A particle in a polyiamond of 21 triangles

·· ·· ·· ·· ·· ·· ▲A ··
▼B ▲C ▼D ▲E ▼F ▲G ▼H ▲I
·· ▼J ▲K ▼L ▲M ▼N ·· ··
▼O ▲P ▼Q ▲R ▼S ·· ·· ··
·· ·· ▲T ▼U ·· ·· ·· ··

These equilateral triangles of side 1 are joined along their common edges. Bound the lowest eigenvalue λ₁ of the continuum −∇² with hard walls. Where is the particle?

Bounds are rounded outwards (lower ones down, upper ones up), and the tabulated levels μ are rounded down. Gaps come from the printed bounds.

The area is 21√3/4, so Faber–Krahn gives λ₁ ≥ 1.998. Along the three lattice directions, chord lengths ℓ are at most (5, 4, 3) in R; (5, 3, 3) in M and S; (4, 3, 3) in E, K and Q. Each chord costs at least π²/ℓ², |∇ψ|² is 2/3 of the three squared derivatives' sum, and no triangle, listed or not, has a smaller Σ1/ℓ² than the first, so λ₁ ≥ (2π²/3)(1/25 + 1/16 + 1/9) ≥ 1.405.

Crouzeix–Raviart functions are linear on each triangle and match only at edge midpoints. Their lowest level μ obeys μu = 16u − 4s, where s sums u over the other edges of an edge's two triangles. By Collatz–Wielandt, the largest s/u for any positive u on the 23 inner edges bounds μ from below:

edge | u | s | s/u ≤
AH | 13 | 30 + 13 = 43 | 3.308
BC | 21 | 33 + 36 = 69 | 3.286
CD | 33 | 21 + 36 + 53 = 110 | 3.334
CJ | 36 | 21 + 33 + 66 = 120 | 3.334
DE | 53 | 33 + 54 + 89 = 176 | 3.321
EF | 54 | 53 + 89 + 37 = 179 | 3.315
EL | 89 | 53 + 54 + 99 + 91 = 297 | 3.338
FG | 37 | 54 + 30 + 37 = 121 | 3.271
GH | 30 | 13 + 37 + 37 + 13 = 100 | 3.334
GN | 37 | 37 + 30 + 56 = 123 | 3.325
HI | 13 | 13 + 30 = 43 | 3.308
JK | 66 | 36 + 99 + 85 = 220 | 3.334
KL | 99 | 89 + 66 + 85 + 91 = 331 | 3.344
KQ | 85 | 66 + 99 + 50 + 67 = 282 | 3.318
LM | 91 | 89 + 99 + 56 + 59 = 303 | 3.330
MN | 56 | 37 + 91 + 59 = 187 | 3.340
MS | 59 | 91 + 56 + 50 = 197 | 3.339
OP | 15 | 50 | 3.334
PQ | 50 | 85 + 15 + 67 = 167 | 3.340
QR | 67 | 85 + 50 + 50 + 39 = 224 | 3.344
RS | 50 | 59 + 67 + 39 = 165 | 3.300
RU | 39 | 67 + 50 + 12 = 129 | 3.308
TU | 12 | 39 | 3.250

So μ ≥ 16 − 4×331/99 = 260/99, from KL. Liu's bound 1/λ₁ ≤ 1/μ + (0.1893h)² allows for what such functions miss on triangles of side h. With h = 1 it gives λ₁ ≥ 2.400. From above, take a continuous piecewise linear ψ with these values on the lattice with h = 1/2, where dots lie on the wall:

                             ·
                           ·   ·
 ·   ·   ·   ·   ·   ·   ·   1   ·
   ·   3   8  11  11   8   4   1   ·
     ·   8  16  19  16   8   ·   ·   ·
       ·  12  20  20  11   ·
 ·   ·   ·  13  17  12   ·
   ·   1   5  10   9   ·
     ·   ·   ·   4   ·
           ·   1   ·
         ·   ·   ·

With Σψ² = 3289 and Σψψ′ = 7992 over neighbouring pairs, λ₁ ≤ 32(9867 − 7992)/(9867 + 7992) ≤ 3.360. On finer meshes, the same two methods give:

h | edges | μ | lower | upper | gap/upper | time
1/2 | 109 | 2.950 | 2.874 | 3.355 | 14% | 7 ms
1/4 | 470 | 3.04364 | 3.023 | 3.181 | 5.0% | 10 ms
1/8 | 1948 | 3.0776 | 3.072 | 3.128 | 1.8% | 30 ms
1/16 | 7928 | 3.0906 | 3.089 | 3.110 | 0.68% | 0.2 s (also bounding λ₂ to λ₅)

Given λ₂ ≥ 6.65 from the last mesh, Lehmann–Goerisch with 1805 quartic functions narrows this to 3.099441 ≤ λ₁ ≤ 3.099517.

From the largest down, the probabilities in the best trial state, and in brackets those of the Crouzeix–Raviart eigenvector at h = 1 (both uncertified), are L 23.0% (19.3%), K 14.8% (15.9%), M 12.7% (11.0%), E 11.9% (10.0%), Q 7.0% (10.5%), R 4.8% (6.2%), S 4.2% (4.4%), J 3.8% (4.2%), N 3.5% (3.3%), D 3.4% (2.8%), F 3.4% (3.0%), G 3.2% (2.5%) and the other nine together 4.3% (6.9%).